Delsarte–Yudin bounds for 30 pure states on ℂP⁷ with the logarithmic repulsion −ln r

N = 30 pure states of a system with 8 levels act as classical particles. Unit vectors x and y have the distance r = √(1 − |⟨x,y⟩|²). The energy E sums −ln r over all 435 pairs, and E₀ is its minimum.

Bounds are rounded outwards (lower ones down, upper ones up). Gaps come from the printed bounds.

With t = |⟨x,y⟩|², a pair has f(t) = −½ ln(1 − t). The zonal polynomials of ℂP⁷ are P₁ = (8t − 1)/7, P₂ = (45t² − 18t + 1)/28, P₃ = (220t³ − 165t² + 30t − 1)/84, P₄ = (1001t⁴ − 1144t³ + 396t² − 44t + 1)/210, … By the addition theorem, each structure factor S_k = 1 + (1/15) Σ_pairs P_k(t) is a sum of squares. For h = Σ c_k P_k,
E = 450 c₀ − 15 h(1) + Σ_pairs (f − h) + 15 Σ_(k≥1) c_k S_k,
so E₀ ≥ 450 c₀ − 15 h(1) if h ≤ f and c₁, c₂, … ≥ 0.

Where should h touch f? The uniform moments are ⟨t^j⟩ = 1/8, 1/36, … If S₁ to S_m vanished, a particle's 29 partners would have Σ t^j = 30⟨t^j⟩ − 1 = 11/4, −1/6, … up to j = m. Rule m, the Gauss or Radau quadrature for these sums, puts w partners at each root t of a polynomial. As f's derivatives are nonnegative, its Hermite interpolant there is an h ≤ f. Each has c_k ≥ 0, and proves E₀ ≥ 15 Σ w f. The last column is the rule's own 1 + Σ w P_(m+1)(t), which no real configuration can make negative. All entries are calculated from the unrounded t and w.
m | polynomial | t (w) | f(t) | lower bound | S_(m+1)
1 | 116t − 11 | 0.095 (29) | 0.04981 | 21.66949 | 0.69
At m = 2, the rule has a root outside (0, 1). Rule 1 has S₃ = 1.2, S₄ = 0.93, S₅ = 1.0, S₆ = 1.0, S₇ = 0.99, and nothing negative up to k = 12, so by duality those degrees add nothing.

The tangent at t = 0.095 is, to 8 decimals,
h = 0.04991017 + 0.55248619(t − 0.095)
= −0.00257602 + 0.55248619t
= 0.06648475 + 0.48342541 P₁.
Here f − h = (t − 0.095)² f⁽²⁾(ξ)/2 ≥ 0, h(1) = 0.5499102 and E₀ ≥ 21.6694.

The best of 1000 numerical descents has, numerically, 30 inequivalent sites, with t from 0.073 to 0.117. Its verified energy gives 21.66949 ≤ E₀ ≤ 21.67855. Random positions average 31.071, so the correlation energy (the amount that the upper bound saves) is 9.392. Relative to the correlation energy, the gap is 0.096% at degree 1.

Of the remaining gap of 0.00906, Σ (f − h) supplies 98.0% (all shares are uncertified, and from unrounded values). Here the trial's pairs are assigned to the relaxed optimum's nearest shell in t:
r | partners, relaxed | partners, trial | share of gap
0.951 | 29.0 | 29 | 98.0%
The S_k supply 2.0%. Forbidding P_k at degree 1 adds the last column to the relative gap. A 0 means zero within the solvers' tolerance.
k | c_k | relaxed S_k | trial S_k | share of gap | loss
1 | 0.483 | 0 | 2.6×10⁻⁵ | 2.0% | 231%

No slack term can exceed the gap, so a ground state has every r ≥ 0.86 (by interval bounds on the last f − h; the trial's least is 0.940) and S₁ ≤ 0.00906/(15c₁) ≤ 0.0013.